Binary alloy on the fcc lattice, with V₁, V₂, V₃, V₄ and V₅

The infinite fcc lattice consists of the integer points (x, y, z) with x + y + z even, with metric R² = x² + y² + z². Each site has an occupation n = 0 or 1, and H = Σ V nᵢnⱼ, counting each pair once, with couplings labelled by symmetry class. A solute atom has n = 1, and a host atom n = 0.

class | R² | example | pairs per site
1 | 2 | (0,0,0) to (1,1,0) | 6
2 | 4 | (0,0,0) to (2,0,0) | 3
3 | 6 | (0,0,0) to (2,1,1) | 12
4 | 8 | (0,0,0) to (2,2,0) | 6
5 | 10 | (0,0,0) to (3,1,0) | 12

Bound the least energy per site E₀ at each concentration θ from 0 to 1/2, for (V₁, V₂, V₃, V₄, V₅) = (12, −4, 4, −1, 1), (6, 3, 6, −4, 4), (6, −3, 5, −2, −3) and (5, 4, 2, −1, 5).

With spatial averages θ = ⟨n⟩ and P = ⟨nᵢnⱼ⟩, the energy per site is E = 6V₁P₁ + 3V₂P₂ + 12V₃P₃ + 6V₄P₄ + 12V₅P₅. An inequality that holds in every state of a small cluster can be averaged over all the cluster's symmetry images. That makes it a linear constraint on these moments in any configuration, periodic or not. Below, a, b, c, … are the values on a cluster's sites, in order, and brackets give the classes of their pairs. Coexisting domains of two structures attain the chord between their points (θ, E). Kanamori's method proves a chord to be E₀ by writing E minus the chord as a sum of nonnegative terms.

For (12, −4, 4, −1, 1), E = 72P₁ − 12P₂ + 48P₃ − 6P₄ + 12P₅. A search of periodic cells suggests these structures, with moments (θ, P₁, P₂, P₃, P₄, P₅):
I: the pure host; (0, 0, 0, 0, 0, 0); E = 0
II: solute atoms only at (0,0,0), with periods (2,0,0), (0,2,0), (0,0,2) (4-site cell, L1₂ order); (1/4, 0, 1/4, 0, 1/4, 0); E = −9/2
III: solute atoms only where y ≡ 0 mod 2 (2-site cell, L1₀ order); (1/2, 1/6, 1/2, 1/6, 1/2, 1/6); E = 13

On the pair a (0,0,0), b (2,2,0) [in class 4], L₁ = ⟨b(1−a)⟩ = θ − P₄ ≥ 0.
On the triangle a (−2,0,0), b (0,0,0), c (1,1,0) [bc in class 1; ab in 2; ac in 5], the integer N = b+c−a has ⟨N⟩ = θ and ⟨N²⟩ = 3θ + 2P₁ − 2P₂ − 2P₅, so N(N−1) ≥ 0 gives L₂ = θ + P₁ − P₂ − P₅ ≥ 0.
Chord I–II is exact, as E + 18θ = 6L₁ + 12L₂ + 60P₁ + 48P₃ + 24P₅ ≥ 0.
On the tetrahedron a (0,0,0), b (3,1,0), c (3,0,1), d (0,1,1) [ad, bc in 1; ab, ac, bd, cd in 5], N = a+b+c+d has ⟨N⟩ = 4θ and ⟨N²⟩ = 4θ + 4P₁ + 8P₅, so (N−1)(N−2) ≥ 0 gives L₃ = 1 − 4θ + 2P₁ + 4P₅ ≥ 0.
On the tetrahedron a (0,−1,−1), b (2,0,0), c (1,1,0), d (1,0,1) [bc, bd, cd in 1; ab, ac, ad in 3], N = a+b+c+d has ⟨N⟩ = 4θ and ⟨N²⟩ = 4θ + 6P₁ + 6P₃, so (N−1)(N−2) ≥ 0 gives L₄ = 1 − 4θ + 3P₁ + 3P₃ ≥ 0.
Chord II–III is exact, as E − (70θ − 22) = 6L₁ + 12L₂ + 6L₃ + 16L₄ ≥ 0.

The formation energies E − 114θ are −33 (II) and −44 (III). A linear program at fixed θ also bounds E₀, starting from the range that the one-site moment leaves each term alone (Fréchet's inequalities). The table gives its bound at the θ of II and III as larger clusters are admitted, and the worst gap there, relative to the 31/2 by which III beats a random arrangement with the same θ, which has E = 57/2.

θ | 1/4 | 1/2 | gap
each term alone (Fréchet) | −9/2 | −9 | 142%
plus L on ≤ 3 sites | −9/2 | −9 | 142%
plus L on ≤ 4 sites | −9/2 | 13 | 0

For (6, 3, 6, −4, 4), E = 36P₁ + 9P₂ + 72P₃ − 24P₄ + 48P₅. The candidates are:
I: θ = 0, E = 0
IV: solute atoms only at (0,0,0), with periods (2,2,0), (2,0,2), (0,2,2) (8-site cell, space group Fm-3m); (1/8, 0, 0, 0, 1/8, 0); E = −3
II: θ = 1/4, E = −15/4
V: solute atoms only at (0,0,0), (0,1,1), (0,1,3), with periods (2,2,0), (2,0,2), (0,2,2) (8-site cell, space group I4/mmm); (3/8, 1/12, 1/4, 1/12, 3/8, 1/12); E = 25/4
III: θ = 1/2, E = 37/2

Chord I–IV is exact, as E + 24θ = 24L₁ + 36P₁ + 9P₂ + 72P₃ + 48P₅ ≥ 0.
On (1,−1,0), (0,0,0), (3,1,0) [ab in 1; ac in 4; bc in 5], (b+c−a)(b+c−a−1) ≥ 0 gives L₅ = θ − P₁ − P₄ + P₅ ≥ 0.
On a (1,0,−1), b (1,−1,0), c (0,0,0), d (2,0,0), e (1,1,0), f (0,−1,1), g (1,0,1), k (0,1,1), add these lines, whose means follow the arrows:
  −(a + b + c + d + e + f + g + k) → −8θ
  ab + ac + ad + ae + bc + bd + bf + bg + ce + cf + cg + ck + de + dg + eg + ek + fg + gk → 18P₁
  ag + be + cd + fk → 4P₂
  af + ak + bk + df + dk + ef → 6P₃
Over 2⁸ states the least sum is −1, so L₆ = 1 − 8θ + 18P₁ + 4P₂ + 6P₃ ≥ 0.
Chord IV–II is exact, as E − (−6θ − 9/4) = (39/2)L₁ + (9/2)L₅ + (9/4)L₆ + (117/2)P₃ + (87/2)P₅ ≥ 0.
On the tetrahedron a (0,1,−1), b (−1,−1,0), c (2,0,0), d (1,0,1) [cd in 1; ab, ac, ad, bd in 3; bc in 5], N = a+b+c+d has ⟨N⟩ = 4θ and ⟨N²⟩ = 4θ + 2P₁ + 8P₃ + 2P₅, so (N−1)(N−2) ≥ 0 gives L₇ = 1 − 4θ + P₁ + 4P₃ + P₅ ≥ 0.
On the sites of L₆, add:
  −2(a + b + c + d + e + f + g + k) → −16θ
  ab + ac + ad + ae + bc + bd + bf + bg + ce + cf + cg + ck + de + dg + eg + ek + fg + gk → 18P₁
  ag + be + cd + fk → 4P₂
  af + ak + bk + df + dk + ef → 6P₃
Over 2⁸ states the least sum is −3, so L₈ = 3 − 16θ + 18P₁ + 4P₂ + 6P₃ ≥ 0.
Chord II–V is exact, as E − (80θ − 95/4) = (33/14)L₃ + (1/14)L₄ + 24L₅ + (102/7)L₇ + (9/4)L₈ ≥ 0.
On the sites of L₆, add:
  −3(a + b + c + d + e + f + g + k) → −24θ
  ab + ac + ad + ae + bc + bd + bf + bg + ce + cf + cg + ck + de + dg + eg + ek + fg + gk → 18P₁
  ag + be + cd + fk → 4P₂
  af + ak + bk + df + dk + ef → 6P₃
Over 2⁸ states the least sum is −6, so L₉ = 3 − 12θ + 9P₁ + 2P₂ + 3P₃ ≥ 0.
Chord V–III is exact, as E − (98θ − 61/2) = (1/8)L₁ + (19/8)L₃ + (191/8)L₅ + (117/8)L₇ + (9/2)L₉ ≥ 0.
The formation energies E − 141θ are −165/8 (IV), −39 (II), −373/8 (V) and −52 (III). At θ = 1/2 the linear program's bound, with Fréchet's inequalities always kept, drops from 37/2 to 371/22 without L₃, 330/23 without L₅, 10 without L₇ and 65/4 without L₉. No other single L matters there.

For (6, −3, 5, −2, −3), E = 36P₁ − 9P₂ + 60P₃ − 12P₄ − 36P₅. The candidates are:
I: θ = 0, E = 0
VI: solute atoms only where z ≡ 0 mod 3 (3-site cell, space group I4/mmm); (1/3, 1/9, 2/9, 0, 1/9, 2/9); E = −22/3
VII: solute atoms only at (1,0,−3), (0,1,−3), (0,0,−2), (2,0,−2), (0,2,−2), (0,0,0), (2,0,0), (1,1,0), (0,2,0), (2,1,1), (1,2,1), (1,0,3), (0,1,3), (2,1,3), (1,2,3), (0,0,6), with periods (2,2,0), (−1,3,0), (1,1,8) (32-site cell, space group Fmmm); (1/2, 7/32, 3/8, 1/6, 5/16, 31/96); E = −7/8

On the tetrahedron a (0,0,0), b (2,0,0), c (0,2,0), d (0,0,2) [ab, ac, ad in 2; bc, bd, cd in 4], N = b+c+d−a has ⟨N⟩ = 2θ and ⟨N²⟩ = 4θ − 6P₂ + 6P₄, so N(N−1) ≥ 0 gives L₁₀ = θ − 3P₂ + 3P₄ ≥ 0.
On the tetrahedron a (−2,0,0), b (1,1,0), c (0,2,0), d (1,0,1) [bc, bd in 1; cd in 3; ac in 4; ab, ad in 5], N = b+c+d−a has ⟨N⟩ = 2θ and ⟨N²⟩ = 4θ + 4P₁ + 2P₃ − 2P₄ − 4P₅, so N(N−1) ≥ 0 gives L₁₁ = θ + 2P₁ + P₃ − P₄ − 2P₅ ≥ 0.
Chord I–VI is exact, as E + 22θ = 6L₂ + L₁₀ + 15L₁₁ + 45P₃ ≥ 0.
On (1,2,−1), (0,0,0), (2,1,1) [all pairs in class 3], (a+b+c−1)(a+b+c−2) ≥ 0 gives L₁₂ = 1 − 3θ + 3P₃ ≥ 0.
On a (0,−1,−1), b (−2,0,0), c (0,0,0), d (1,1,0), e (1,0,1) [ac, cd, ce, de in 1; bc in 2; ab, ad, ae in 3; bd, be in 5], N = a−b+c+d+e has ⟨N⟩ = 3θ and ⟨N²⟩ = 5θ + 8P₁ − 2P₂ + 2P₃ − 4P₅, so (N−1)(N−2) ≥ 0 gives L₁₃ = 1 − 2θ + 4P₁ − P₂ + P₃ − 2P₅ ≥ 0.
On a (1,−1,0), b (2,0,0), c (−1,1,0), d (0,2,0), e (0,−1,1), f (−1,0,1), g (2,1,1), k (1,2,1), add:
  a + b + c + d + e + f + g + k → 8θ
  2(ae + bg + cf + dk) + ab + cd + ef + gk → 12P₁
  −(ac + bd + eg + fk) → −4P₄
  −2(ad + ak + bc + bf + cg + de + ek + fg) → −16P₅
Over 2⁸ states the least sum is 0, so L₁₄ = 2θ + 3P₁ − P₄ − 4P₅ ≥ 0.
On a (1,1,−2), b (0,1,−1), c (1,−1,0), d (0,0,0), e (2,0,0), f (3,1,0), g (2,2,0), k (0,1,1), l (1,2,1), add:
  4f + d + g − 2(b + e) → 2θ
  2(ab + ce) + cd + fg → 6P₁
  −(de + eg) → −2P₂
  2(bc + be + ck + fl) + ad + ag + ek + el − (dl + gk) → 10P₃
  −2af − 4cf → −6P₄
  −(ak + al + cl + fk) − 2(bf + cg + df) → −10P₅
Over 2⁹ states the least sum is −2, so L₁₅ = 1 + θ + 3P₁ − P₂ + 5P₃ − 3P₄ − 5P₅ ≥ 0.
On a (0,0,0), b (1,1,0), c (2,2,0), d (1,0,1), e (0,1,1), f (2,1,1), g (1,2,1), k (2,0,2), l (1,1,2), m (0,2,2), add:
  −4(a + b + c + d + e + f + g + k + l + m) → −40θ
  ab + ad + ae + bc + bd + be + bf + bg + cf + cg + de + df + dk + dl + eg + el + em + fg + fk + fl + gl + gm + kl + lm → 24P₁
  bl + dg + ef → 3P₂
  af + ag + al + bk + bm + cd + ce + cl + dm + ek + fm + gk → 12P₃
  ac + ak + am + ck + cm + km → 6P₄
Over 2¹⁰ states the least sum is −10, so L₁₆ = 10 − 40θ + 24P₁ + 3P₂ + 12P₃ + 6P₄ ≥ 0.
Chord VI–VII is not proved: E − ((155/4)θ − 1761/85) = (333/170)L₂ + (4429/340)L₁₂ + (1329/340)L₁₃ + (417/170)L₁₄ + (279/85)L₁₅ + (1/20)L₁₆ ≥ 0 falls 159/340 short, at moments (36/85, 38/255, 26/85, 23/255, 58/255, 4/15) for which no structure was found.
The formation energies E − 39θ are −61/3 (VI) and −163/8 (VII).

For (5, 4, 2, −1, 5), E = 30P₁ + 12P₂ + 24P₃ − 6P₄ + 60P₅. The candidates are:
I: θ = 0, E = 0
IV: θ = 1/8, E = −3/4
II: θ = 1/4, E = 3/2
VIII: solute atoms only where x + y − z ≡ 0 mod 3 (3-site cell, space group P-3m1); (1/3, 1/6, 0, 1/12, 1/6, 0); E = 6
III: θ = 1/2, E = 22

Chord I–IV is exact, as E + 6θ = 6L₁ + 30P₁ + 12P₂ + 24P₃ + 60P₅ ≥ 0.
On the tetrahedron a (0,0,0), b (−1,1,0), c (2,2,0), d (1,0,1) [ab, ad in 1; bd, cd in 3; ac in 4; bc in 5], N = b+c+d−a has ⟨N⟩ = 2θ and ⟨N²⟩ = 4θ − 4P₁ + 4P₃ − 2P₄ + 2P₅, so N(N−1) ≥ 0 gives L₁₇ = θ − 2P₁ + 2P₃ − P₄ + P₅ ≥ 0.
On a (1,1,−2), b (0,0,0), c (2,0,0), d (0,2,0), e (2,2,0), f (1,0,1), g (0,1,1), k (2,1,1), l (1,2,1), add:
  −2(b + c + d + e) − 4(a + f + g + k + l) → −28θ
  4(fg + fk + gl + kl) + 2(bf + bg + cf + ck + dg + dl + ek + el) → 32P₁
  4(fl + gk) + bc + bd + ce + de → 12P₂
  2(ab + ac + ad + ae + bk + bl + cg + cl + df + dk + ef + eg) → 24P₃
  4(af + ag + ak + al) → 16P₅
Over 2⁹ states the least sum is −4, so L₁₈ = 1 − 7θ + 8P₁ + 3P₂ + 6P₃ + 4P₅ ≥ 0.
Chord IV–II is not proved: E − (18θ − 192/59) = (222/59)L₅ + (72/59)L₆ + (132/59)L₁₇ + (120/59)L₁₈ + (60/59)P₂ + (2706/59)P₅ ≥ 0 falls 15/59 short, at moments (10/59, 1/59, 0, 1/118, 9/59, 0) for which no structure was found.
On the sites of L₁₄, add:
  a + b + c + d + e + f + g + k → 8θ
  2(ae + bg + cf + dk) − 2(ab + cd + ef + gk) → 0, in class 1
  −2(af + ag + be + bk + ce + ck + df + dg) → −16P₃
  −2(ac + bd + eg + fk) → −8P₄
  2(ad + ak + bc + bf + cg + de + ek + fg) → 16P₅
Over 2⁸ states the least sum is 0, so L₁₉ = θ − 2P₃ − P₄ + 2P₅ ≥ 0.
On the sites of L₁₈, add:
  −4(b + c + d + e) − 8(f + g + k + l) − 12a → −60θ
  4(fg + fk + gl + kl) + 2(bf + bg + cf + ck + dg + dl + ek + el) → 32P₁
  4(fl + gk) + bc + bd + ce + de → 12P₂
  4(ab + ac + ad + ae) + 2(bk + bl + cg + cl + df + dk + ef + eg) → 32P₃
  8(af + ag + ak + al) → 32P₅
Over 2⁹ states the least sum is −12, so L₂₀ = 3 − 15θ + 8P₁ + 3P₂ + 8P₃ + 8P₅ ≥ 0.
Chord II–VIII is exact, as E − (54θ − 12) = L₁₇ + 5L₁₉ + 4L₂₀ + 17P₅ ≥ 0.
On (0,0,0), (3,1,0), (0,2,0) [ac in 2; ab, bc in 5], (a+b+c−1)(a+b+c−2) ≥ 0 gives L₂₁ = 1 − 3θ + P₂ + 2P₅ ≥ 0.
On a cluster of 9 sites, optimized weights (not listed), checked on all 2⁹ states, give L₂₂ = 6 − 23θ + 8P₁ + 3P₂ + 8P₃ + 8P₅ ≥ 0.
Chord VIII–III is not proved: E − (96θ − 27) = 6L₃ + 6L₅ + 3L₂₁ + 3L₂₂ ≥ 0 falls 1 short.
The formation energies E − 120θ are −63/4 (IV), −57/2 (II), −34 (VIII) and −38 (III). At θ = 1/2 the linear program's bound drops from 21 to 139/7 without L₃, 207/10 without L₅, 315/16 without L₂₁ and 212/11 without L₂₂. No other single L matters there.

The searches whose results were kept took 3 s.